A donor with 27 nuclei, in a field

An electron spin 1/2 has H = 70 Sᶻ + Σ A S·I (model values, MHz) with 1 × ³¹P (I = 1/2, A = 40), 2 × ²⁹Si (I = 1/2, A = 30), 6 × ²⁹Si (I = 1/2, A = 20), 6 × ²⁹Si (I = 1/2, A = 3) and 12 × ²⁹Si (I = 1/2, A = 2). Bound the lowest energy E at M = Sᶻ + Σ Iᶻ = −6, 0 and 10.

Bounds are rounded outwards (lower ones down, upper ones up), and the pieces' minima and the coefficients in Hψ/ψ are rounded down. Gains and percentages come from the printed bounds.

A star of bonds has no sign problem, so by Perron–Frobenius each group's total spin K is maximal in the lowest state, K = (1/2, 1, 3, 3, 6). Give each a piece A S·K + βSᶻ − μm, with m = Sᶻ + Kᶻ. These sum to H − μM if Σβ = 70 + 4μ, and then E ≥ μM + the sum of their minima. Their lower Breit–Rabi levels are −A/4 − μm − ½√(A²(K+½)² + 2Aβm + β²), or AK/2 ± β/2 − μm in the stretched states m = ±(K+½). With μ = 0, β = (41, 29, 0, 0, 0) gives E ≥ −38.641 − 38.062 − 40.000 − 6.000 − 7.000 = −129.703 at every M.

Barta's bound is E ≥ min Hψ/ψ for any ψ > 0, with the off-diagonal elements made negative. View a group as 2K qubits with n up, and take ψ = Π zⁿ. To the diagonal energy, flip-flops add −Σ|A|z(2K − n)/2 with the electron up, and −Σ|A|n/(2z) with it down.

M = −6. The basis state Sᶻ = −1/2, Kᶻ = (1/2, 1, 2, −3, −6) gives E ≤ −(70 + 40×1/2 + 30×1 + 20×2 − 3×3 − 2×6)/2 = −69.5. With μ = −2 the minima are:
  A = 40, β = 16, at m = 0: −10 − ½√(40² + 16²) ≥ −31.541
  A = 30, β = 6, at m = −1/2: −7.5 − 1 − ½√(45² − 180 + 6²) ≥ −30.186
  A = 20, β = 15, at m = 1/2: −5 + 1 − ½√(70² + 300 + 15²) ≥ −40.828
  A = 3, β = 11, at m = −5/2: −0.75 − 5 − ½√(10.5² − 165 + 11²) ≥ −9.820
  A = 2, β = 14, at m = −11/2: −0.5 − 11 − ½√(13² − 308 + 14²) ≥ −15.275
So E ≥ −31.541 − 30.186 − 40.828 − 9.820 − 15.275 + 12 = −115.65. With z = (1.2, 1.2, 1.1, 0.086, 0.056), Hψ/ψ is at least:
  electron up, Σn = 7: −157.946 + 44n₁ + 33n₂ + 21n₃ + 1.629n₄ + 1.056n₅, least at (0, 0, 0, 0, 7): −150.554
  electron down, Σn = 8: 30.5 − 36.667n₁ − 27.5n₂ − 19.091n₃ − 18.942n₄ − 18.858n₅, least at (1, 2, 5, 0, 0): −156.622
So E ≥ −156.622 by Barta. Diagonalizing 331 states certifies [−86.145, −86.144], with ⟨Kᶻ⟩ ≈ (0.37, 0.73, 1.96, −2.83, −5.87).

M = 0. The basis state Sᶻ = −1/2, Kᶻ = (1/2, 1, 3, 2, −6) gives E ≤ −(70 + 40×1/2 + 30×1 + 20×3 + 3×2 − 2×6)/2 = −87. With μ = −1 the minima are:
  A = 40, β = 25, at m = 0: −10 − ½√(40² + 25²) ≥ −33.585
  A = 30, β = 12, at m = 1/2: −7.5 + 0.5 − ½√(45² + 360 + 12²) ≥ −32.145
  A = 20, β = 7, at m = −1/2: −5 − 0.5 − ½√(70² − 140 + 7²) ≥ −40.174
  A = 3, β = 8, at m = −1/2: −0.75 − 0.5 − ½√(10.5² − 24 + 8²) ≥ −7.379
  A = 2, β = 14, at m = −7/2: −0.5 − 3.5 − ½√(13² − 196 + 14²) ≥ −10.500
So E ≥ −33.585 − 32.145 − 40.174 − 7.379 − 10.500 = −123.783. With z = (1.3, 1.3, 1.3, 1.3, 1), Hψ/ψ is at least:
  electron up, Σn = 13: −197.2 + 46n₁ + 34.5n₂ + 23n₃ + 3.45n₄ + 2n₅, least at (0, 0, 0, 1, 12): −169.75
  electron down, Σn = 14: 30.5 − 35.385n₁ − 26.539n₂ − 17.693n₃ − 2.654n₄ − 2n₅, least at (1, 2, 6, 5, 0): −177.391
So E ≥ −177.391 by Barta. Diagonalizing 576 states certifies [−96.40, −96.39], with ⟨Kᶻ⟩ ≈ (0.46, 0.93, 2.79, 0.92, −4.67).

M = 10. The basis state Sᶻ = −1/2, Kᶻ = (1/2, 1, 3, 3, 3) gives E ≤ −(70 + 40×1/2 + 30×1 + 20×3 + 3×3 + 2×3)/2 = −97.5. With μ = −0.2 the minima are:
  A = 40, β = 38, at m = 0: −10 − ½√(40² + 38²) ≥ −37.587
  A = 30, β = 25.3, at m = 1/2: −7.5 + 0.1 − ½√(45² + 759 + 25.3²) ≥ −36.658
  A = 20, β = 1.4, at m = −1/2: −5 − 0.1 − ½√(70² − 28 + 1.4²) ≥ −40.007
  A = 3, β = 1.5, at m = 3/2: −0.75 + 0.3 − ½√(10.5² + 13.5 + 1.5²) ≥ −6.063
  A = 2, β = 3, at m = 7/2: −0.5 + 0.7 − ½√(13² + 42 + 3²) ≥ −7.217
So E ≥ −37.587 − 36.658 − 40.007 − 6.063 − 7.217 − 2 = −129.532. With z = (2.3, 2.7, 4.5, 36, 54), Hψ/ψ is at least:
  electron up, Σn = 23: −1399.5 + 66n₁ + 55.5n₂ + 55n₃ + 55.5n₄ + 55n₅, least at (0, 2, 6, 3, 12): −132
  electron down, Σn = 24: 30.5 − 28.696n₁ − 20.556n₂ − 12.223n₃ − 1.542n₄ − 1.019n₅, least at (1, 2, 6, 6, 9): −131.069
So E ≥ −132 by Barta. Diagonalizing 79 states certifies [−105.769, −105.768], with ⟨Kᶻ⟩ ≈ (0.48, 0.97, 2.93, 2.77, 3.31).

Each bound's distance from the upper end of E's enclosure, relative to that end's gain below the basis state. The last two bounds optimize a log ψ that is quadratic in the n's:
M | gain | pieces | Barta | quadratic, lower | quadratic, upper
−6 | 16.644 | 177% | 423% | −87.81 (10%) | −86.104 (0.24%)
0 | 9.39 | 292% | 863% | −100.86 (48%) | −96.28 (1.2%)
10 | 8.268 | 287% | 317% | −107.40 (20%) | −105.751 (0.21%)